Blume–Emery–Griffiths model on the square lattice, with J₁, J₂, J₄, K₁, h and D

The infinite square lattice consists of the integer points (x, y), with metric R² = x² + y². Each site has a spin S = 0 or ±1, and H = Σ J SᵢSⱼ + Σ K Sᵢ²Sⱼ² + Σ D Sᵢ² − Σ h Sᵢ, counting each pair once, with couplings labelled by symmetry class.

class | R² | example | pairs per site
1 | 1 | (0,0) to (1,0) | 2
2 | 2 | (0,0) to (1,1) | 2
4 | 5 | (0,0) to (2,1) | 4

Bound the ground-state energy per site, E₀, for (J₁, J₂, J₄, K₁, h, D) = (−3, 1, 1, 2, 6, 6), (5, 2, 1, −3, 30, 6), (3, 2, −1, −2, 11, 4), (4, 2, 1, 1, 12, 2), (3, 1, 1, −1, 23, 6), (6, −1, −2, 6, 2, 4) and (10, 3, −1, 8, 6, −3).

With spatial averages M = ⟨S⟩, Q = ⟨S²⟩, C = ⟨SᵢSⱼ⟩ and X = ⟨Sᵢ²Sⱼ²⟩, the energy per site is E = 2J₁C₁ + 2J₂C₂ + 4J₄C₄ + 2K₁X₁ − hM + DQ. An inequality that holds in every state of a small cluster can be averaged over all the cluster's symmetry images. That makes it a linear constraint on these moments in any configuration, periodic or not. Below, a, b, c, … are the values on a cluster's sites, in order, and brackets give the classes of their pairs. Each step adds a constraint that the last optimum violates, and minimizes E again. The steps were picked from a wider search, with the final certificate known.

For (−3, 1, 1, 2, 6, 6), E = −6M + 6Q − 6C₁ + 2C₂ + 4C₄ + 4X₁. Term by term, E ≥ −18 at the moments (M, Q, C₁, C₂, C₄, X₁) = (1, 0, 1, −1, −1, 0).
On the site a (0,0), the integer N = a has ⟨N⟩ = M and ⟨N²⟩ = Q, so N(N−1) ≥ 0 gives L₁ = −M + Q ≥ 0. It was −1 at the last optimum; now linear programming gives E ≥ −12 at (1, 1, 1, −1, −1, 0).
On (0,0), (2,1) [in class 4], (a+b)(a+b−1) ≥ 0 gives L₂ = −M + Q + C₄ ≥ 0. It was −1; now E ≥ −8 at (1, 1, 1, −1, 0, 0).
On (0,0), (1,1) [in class 2], (a+b)(a+b−1) ≥ 0 gives L₃ = −M + Q + C₂ ≥ 0. It was −1; now E ≥ −6 at (1, 1, 1, 0, 0, 0).
On (0,0), (1,0) [in class 1], −ab + a²b² ≥ 0 in all 3² states, so L₄ = −C₁ + X₁ ≥ 0. It was −1; now E ≥ −2 at (1, 1, 1, 0, 0, 1).
On the right triangle a (0,0), b (1,0), c (0,1) [ab, ac in class 1; bc in 2], (b+c−a)(b+c−a−1) ≥ 0 gives L₅ = −M + 3Q − 4C₁ + 2C₂ ≥ 0. It was −2; now E ≥ −1 at (1, 1, 1/2, 0, 0, 1/2).
On (0,0), (2,1), (1,2) [bc in 2; ab, ac in 4], (2a+b+c−1)(2a+b+c−2) ≥ 0 gives L₆ = 1 − 6M + 3Q + C₂ + 4C₄ ≥ 0. It was −2; now E ≥ −1/3 at (1/3, 1/3, 1/6, 0, 0, 1/6).
The certificate is E + 1/3 = (1/6)L₁ + (8/3)L₂ + (2/3)L₃ + 4L₄ + (1/2)L₅ + (1/3)L₆, in which no term is negative. From above, a search of periodic cells suggests S = +1 where y ≡ 0 mod 3; otherwise S = 0 (3-site cell). Per cell SᵢSⱼ sums to 1 over 6, 0 over 6 and 0 over 12 pairs, which matches the optimum, so E₀ = −1/3.
Relative to the ordering energy (a uniformly random configuration’s energy minus this one’s), 52/9 + 1/3 = 55/9, the gap went 289%, 191%, 125%, 93%, 27%, 11%, 0, and dropping one constraint reopens it to 2.7% (L₁), 15% (L₂), 2.7% (L₃), 51% (L₄), 27% (L₅) or 11% (L₆). For general couplings the multipliers are (4h + 2D − J₁ − 12J₂ − 24J₄ − K₁)/6 on L₁, (4J₁ + 12J₄ + 4K₁ − 4h + 4D)/3 on L₂, (4J₁ + 6J₂ + 4K₁ − h + D)/3 on L₃, 2K₁ on L₄, (−J₁ − K₁)/2 on L₅ and (h − J₁ − K₁ − D)/3 on L₆. Varying h alone, the proof holds for 23/4 ≤ h ≤ 8.

For (5, 2, 1, −3, 30, 6), E = −30M + 6Q + 10C₁ + 4C₂ + 4C₄ − 6X₁. With L₁ to L₆, E ≥ −38 at (1, 1, −1, 0, 1/2, 1).
On the sites of L₄, −a − b + a² + b² + ab − a²b² ≥ 0 in all 3² states, so L₇ = −2M + 2Q + C₁ − X₁ ≥ 0. It was −2; now E ≥ −22 at (1, 1, 0, 0, 1/2, 0).
On the sites of L₂, −a − b + ab ≥ −1 in all 3² states, so L₈ = 1 − 2M + C₄ ≥ 0. It was −1/2; now E ≥ −21 at (1/2, 1, −1, −1/2, 0, 0).
On the sites of L₃, −a − b + ab ≥ −1 in all 3² states, so L₉ = 1 − 2M + C₂ ≥ 0. It was −1/2; now E ≥ −19 at (1/2, 1, −1, 0, 0, 0).
On the sites of L₄, −a² − b² + a²b² ≥ −1 in all 3² states, so L₁₀ = 1 − 2Q + X₁ ≥ 0. It was −1; now E ≥ −17 at (0, 1, −1, −1, −3/4, 1).
On a (−1,−1), b (0,0), c (1,0), d (0,1) [bc, bd in 1; ab, cd in 2; ac, ad in 4], N = a+b+c+d has ⟨N⟩ = 4M and ⟨N²⟩ = 4Q + 4C₁ + 4C₂ + 4C₄, so (N−1)(N−2) ≥ 0 gives L₁₁ = 1 − 6M + 2Q + 2C₁ + 2C₂ + 2C₄ ≥ 0. It was −5/2; now E ≥ −15 at (1/2, 1, 0, 0, 0, 1).
The certificate is E + 15 = 8L₇ + 2L₈ + 2L₉ + 2L₁₀ + L₁₁ + 8(1 − Q). Take S = −1 at (0,0); otherwise S = +1, with periods (2,0), (0,2) (4-site 2×2 cell). Per cell SᵢSⱼ sums to 0 over 8, 0 over 8 and 0 over 16 pairs, which matches the optimum, so E₀ = −15.
Relative to the ordering energy, 4/3 + 15 = 49/3, the gap went 141%, 43%, 37%, 24%, 12%, 0, and dropping one constraint reopens it to 73% (L₇), 4.6% (L₈), 8.3% (L₉), 12% (L₁₀) or 12% (L₁₁). As M = 1/2 − (1/3)L₇ − (1/3)L₈ − (1/3)L₉ − (1/3)L₁₀ + (1/6)L₁₁ + (1/3)(1 − Q), any configuration within ε of E₀ has 1/2 − (1/6)ε ≤ M ≤ 1/2 + (1/6)ε.

For (3, 2, −1, −2, 11, 4), E = −11M + 4Q + 6C₁ + 4C₂ − 4C₄ − 4X₁. With L₁ to L₁₁, E ≥ −14 at (0, 1, −1, −1, 1, 1).
On the sites of L₆, −ab − ac + bc ≥ −1 in all 3³ states, so L₁₂ = 1 + C₂ − 2C₄ ≥ 0. It was −2; now E ≥ −28/3 at (0, 1, −1, −2/3, 1/6, 1).
On the square a (0,0), b (1,0), c (0,1), d (1,1) [ab, ac, bd, cd in 1; ad, bc in 2], N = a+b+c+d has ⟨N⟩ = 4M and ⟨N²⟩ = 4Q + 8C₁ + 4C₂, so (N−1)(N−2) ≥ 0 gives L₁₃ = 1 − 6M + 2Q + 4C₁ + 2C₂ ≥ 0. It was −7/3; now E ≥ −15/2 at (1/2, 1, 0, 0, 1/2, 1).
The certificate is E + 15/2 = (8/3)L₇ + (1/3)L₉ + 2L₁₂ + (5/6)L₁₃ + 3(1 − Q) + (4/3)(1 − X₁). Take S = −1 where 2x + y ≡ 0 mod 4; otherwise S = +1 (4-site cell). Per cell SᵢSⱼ sums to 0 over 8, 0 over 8 and 8 over 16 pairs, which matches the optimum, so E₀ = −15/2.
Relative to the ordering energy, 8/9 + 15/2 = 151/18, the gap went 77%, 22%, 0, and dropping one constraint reopens it to 24% (L₇), 2.4% (L₉), 27% (L₁₂) or 22% (L₁₃). The simpler choice of S = −1 where x − y ≡ 0 mod 3; otherwise S = +1 (3-site cell) has moments (1/3, 1, −1/3, 1/3, 1/3, 1), so the certificate's nonzero terms are L₉ = 2/3, L₁₂ = 2/3 and L₁₃ = 1/3, and it lies (1/3)·(2/3) + 2·(2/3) + (5/6)·(1/3) = 11/6 above the lower bound.

For (4, 2, 1, 1, 12, 2), E = −12M + 2Q + 8C₁ + 4C₂ + 4C₄ + 2X₁. With L₁ to L₁₃, E ≥ −7 at (−1/2, 1/2, −1, −1/2, −1, 0).
On the sites of L₅, −3a − 2b − 2c + a² + 3ab + 3ac + 2bc + a²b² + a²c² ≥ −2 in all 3³ states, so L₁₄ = 2 − 7M + Q + 6C₁ + 2C₂ + 2X₁ ≥ 0. It was −1; now E ≥ −51/8 at (−9/16, 13/16, −1, −1, −1, 5/8).
On the sites of L₆, −2a − b − c + 2a² + 2ab + 2ac + bc ≥ −1 in all 3³ states, so L₁₅ = 1 − 4M + 2Q + C₂ + 4C₄ ≥ 0. It was −1/8; now E ≥ −25/4 at (−9/16, 13/16, −1, −1, −31/32, 5/8).
On the sites of L₁₃, N = a+b+c+d has ⟨N⟩ = 4M and ⟨N²⟩ = 4Q + 8C₁ + 4C₂, so N(N−1) ≥ 0 gives L₁₆ = −M + Q + 2C₁ + C₂ ≥ 0. It was −13/8; now E ≥ −9/2 at (1/4, 3/4, −1/2, 1/2, −1/2, 1/2).
The certificate is E + 9/2 = 2L₈ + L₁₀ + (1/2)L₁₄ + (1/2)L₁₅ + (5/2)L₁₆. Take S = −1 at (0,0); S = 0 at (1,1); otherwise S = +1, with periods (2,0), (0,2) (4-site 2×2 cell). Per cell SᵢSⱼ sums to −4 over 8, 4 over 8 and −8 over 16 pairs, which matches the optimum, so E₀ = −9/2.
Relative to the ordering energy, 20/9 + 9/2 = 121/18, the gap went 37%, 28%, 26%, 0, and dropping one constraint reopens it to 7.4% (L₁₀) or 26% (L₁₆). Dropping just L₈, L₁₄ or L₁₅ costs nothing. The simpler choice of S = −1 where x + y ≡ 0 mod 2; otherwise S = +1 (2-site √2×√2 cell) has moments (0, 1, −1, 1, −1, 1), so the certificate's nonzero term is L₁₄ = 1, and it lies (1/2)·1 = 1/2 above the lower bound.

For (3, 1, 1, −1, 23, 6), E = −23M + 6Q + 6C₁ + 2C₂ + 4C₄ − 2X₁. With L₁ to L₁₆, E ≥ −65/8 at (5/8, 5/8, 1/4, 1/4, 1/4, 1/4).
On the sites of L₁₃, N = a+b+c+d has ⟨N⟩ = 4M and ⟨N²⟩ = 4Q + 8C₁ + 4C₂, so (N−2)(N−3) ≥ 0 gives L₁₇ = 3 − 10M + 2Q + 4C₁ + 2C₂ ≥ 0. It was −1/2; now E ≥ −31/4 at (3/4, 3/4, 1/2, 1/2, 1/2, 1/2).
The certificate is E + 31/4 = (1/2)L₁ + 3L₇ + 4L₈ + (1/2)L₉ + L₁₀ + (3/4)L₁₇. Take S = 0 at (0,0); otherwise S = +1, with periods (2,0), (0,2) (4-site 2×2 cell). Per cell SᵢSⱼ sums to 4 over 8, 4 over 8 and 8 over 16 pairs, which matches the optimum, so E₀ = −31/4.
Relative to the ordering energy, 28/9 + 31/4 = 391/36, the gap went 3.5%, 0, and dropping one constraint reopens it to 21% (L₇), 21% (L₈), 0.92% (L₉), 2.3% (L₁₀) or 3.5% (L₁₇). Dropping just L₁ costs nothing. For general couplings the multipliers are (4K₁ + h + D − 4J₁ − 4J₂ − 8J₄)/2 on L₁, h − 2J₁ − 4J₂ − 8J₄ − 4K₁ − D on L₇, 4J₄ on L₈, (h − 4J₁ − 8J₄ − 4K₁ − D)/2 on L₉, h − 2J₁ − 4J₂ − 8J₄ − 2K₁ − D on L₁₀ and (4J₁ + 4J₂ + 8J₄ + 4K₁ − h + D)/4 on L₁₇. Varying J₄ alone, the proof holds for 5/8 ≤ J₄ ≤ 9/8. Below 5/8 the structure is beaten by S = +1 everywhere, with moments (1, 1, 1, 1, 1, 1). Above 9/8 it is beaten by S = +1 where x + y ≡ 0 mod 2; otherwise S = 0 (2-site √2×√2 cell), with moments (1/2, 1/2, 0, 1/2, 0, 0).

For (6, −1, −2, 6, 2, 4), E = −2M + 4Q + 12C₁ − 2C₂ − 8C₄ + 12X₁. With L₁ to L₁₇, E ≥ −20 at (−1, 0, −1, 1, 1, 0).
On the sites of L₃, (b−a)(b−a−1) ≥ 0 gives L₁₈ = Q − C₂ ≥ 0. It was −1; now E ≥ −15 at (−1, 1/2, −1, 1/2, 3/4, 0).
On the sites of L₄, ab + a²b² ≥ 0 in all 3² states, so L₁₉ = C₁ + X₁ ≥ 0. It was −1; now E ≥ −6 at (1/2, 1/2, 0, 1/2, 3/4, 0).
On the sites of L₂, (b−a)(b−a−1) ≥ 0 gives L₂₀ = Q − C₄ ≥ 0. It was −1/4, but (0, 1, −1, 1, 1, 1) still reaches −6.
On (0,0), (1,0), (2,1) [ab in 1; bc in 2; ac in 4], 2c² + ab − 2ac − 2bc + a²b² ≥ 0 in all 3³ states, so L₂₁ = 2Q + C₁ − 2C₂ − 2C₄ + X₁ ≥ 0. It was −2; now E ≥ −8/3 at (1/3, 1/2, 0, 0, 1/2, 0).
On the sites of L₁₁, N = b+c+d−a has ⟨N⟩ = 2M and ⟨N²⟩ = 4Q + 4C₁ − 4C₄, so N(N−1) ≥ 0 gives L₂₂ = −M + 2Q + 2C₁ − 2C₄ ≥ 0. It was −1/3; now E ≥ −2 at (0, 1/2, 0, 0, 1/2, 0).
On a (0,−1), b (0,0), c (1,0), d (2,0), e (0,1), f (1,1), add these lines, whose means follow the arrows:
  2a² − 4(b² + c²) → −6Q
  2(cf + ef) + cd → 5C₁
  −2ac → −2C₂
  −2ad − 4(af + de) → −10C₄
  5c²d² + 4(a²b² + b²c² + b²e²) + 2(c²f² + e²f²) → 21X₁
Over 3⁶ states the least sum is −4, so L₂₃ = 4 − 6Q + 5C₁ − 2C₂ − 10C₄ + 21X₁ ≥ 0. It was −4; now E ≥ −1 at (7/19, 11/19, −3/19, 13/38, 9/38, 3/19).
The certificate is E + 1 = 6L₁₉ + (3/4)L₂₁ + 2L₂₂ + (1/4)L₂₃. Take S = +1 where x − y ≡ 0 mod 3; otherwise S = 0 (3-site cell). Per cell SᵢSⱼ sums to 0 over 6, 1 over 6 and 2 over 12 pairs, and the moments are (1/3, 1/3, 0, 1/6, 1/6, 0), so E₀ = −1.
Relative to the ordering energy, 8 + 1 = 9, the gap went 211%, 156%, 56%, 56%, 19%, 11%, 0, and dropping one constraint reopens it to 44% (L₁₉), 12% (L₂₁), 13% (L₂₂) or 11% (L₂₃). The simpler choice of S = +1 where x + y ≡ 0 mod 2; otherwise S = 0 (2-site √2×√2 cell) has moments (1/2, 1/2, 0, 1/2, 0, 0), so the certificate's nonzero term is L₂₂ = 1/2, and it lies 2·(1/2) = 1 above the lower bound.

For (10, 3, −1, 8, 6, −3), E = −6M − 3Q + 20C₁ + 6C₂ − 4C₄ + 16X₁. With L₁ to L₂₃, E ≥ −27/5 at (0, 3/5, −1/5, −1/5, 2/5, 1/5).
On a cluster of 9 sites, optimized weights (not listed), checked on all 3⁹ states, give L₂₄ = 7 − 12M − 3Q + 27C₁ + 11C₂ − 6C₄ + 17X₁ ≥ 0. It was −7/5; now E ≥ −19/4 at (−29/168, 1/2, 0, −4/7, 3/14, 0).
On the sites of L₆, b² + c² − ab − ac + 2bc ≥ 0 in all 3³ states, so L₂₅ = Q + C₂ − C₄ ≥ 0. It was −2/7; now E ≥ −47/10 at (−7/60, 3/5, −1/5, −1/5, 2/5, 1/5).
On the sites of L₁₃, N = a+b+c+d has ⟨N⟩ = 4M and ⟨N²⟩ = 4Q + 8C₁ + 4C₂, so N(N+1) ≥ 0 gives L₂₆ = M + Q + 2C₁ + C₂ ≥ 0. It was −7/60; now E ≥ −592/127 at (−7/127, 72/127, −17/127, −31/127, 41/127, 17/127).
On a (0,0), b (1,0), c (2,0), d (0,1), e (2,1), f (0,2), g (1,2), k (2,2), add:
  −4(a² + b² + c² + d² + e² + f² + g² + k²) → −32Q
  ab + ad + bc + ce + df + ek + fg + gk → 8C₁
  −2(ae + ag + bf + bk + cd + cg + dk + ef) → −16C₄
  5(a²b² + a²d² + b²c² + c²e² + d²f² + e²k² + f²g² + g²k²) → 40X₁
Over 3⁸ states the least sum is −16, so L₂₇ = 2 − 4Q + C₁ − 2C₄ + 5X₁ ≥ 0. It was −48/127; now E ≥ −9/2 at (0, 1/2, −1/6, −1/6, 1/3, 1/6).
The certificate is E + 9/2 = (481/96)L₁₉ + (25/48)L₂₄ + (1/48)L₂₅ + (1/4)L₂₆ + (41/96)L₂₇. Take S = −1 at (0,0); S = +1 at (1,1); otherwise S = 0, with periods (2,0), (0,2) (4-site 2×2 cell). Per cell SᵢSⱼ sums to 0 over 8, −4 over 8 and 0 over 16 pairs, and the moments are (0, 1/2, 0, −1/2, 0, 0), so E₀ = −9/2.
Relative to the ordering energy, 46/9 + 9/2 = 173/18, the gap went 9.4%, 2.6%, 2.1%, 1.7%, 0, and dropping one constraint reopens it to 25% (L₁₉), 1.7% (L₂₄), 1.7% (L₂₆) or 1.7% (L₂₇). Dropping just L₂₅ costs nothing. The simpler choice of S = +1 where x − y ≡ 0 mod 3; otherwise S = 0 (3-site cell) has moments (1/3, 1/3, 0, 1/6, 1/6, 0), so the certificate's nonzero terms are L₂₄ = 17/6, L₂₅ = 1/3, L₂₆ = 5/6 and L₂₇ = 1/3, and it lies (25/48)·(17/6) + (1/48)·(1/3) + (1/4)·(5/6) + (41/96)·(1/3) = 11/6 above the lower bound.

The searches whose results were kept took 1 s.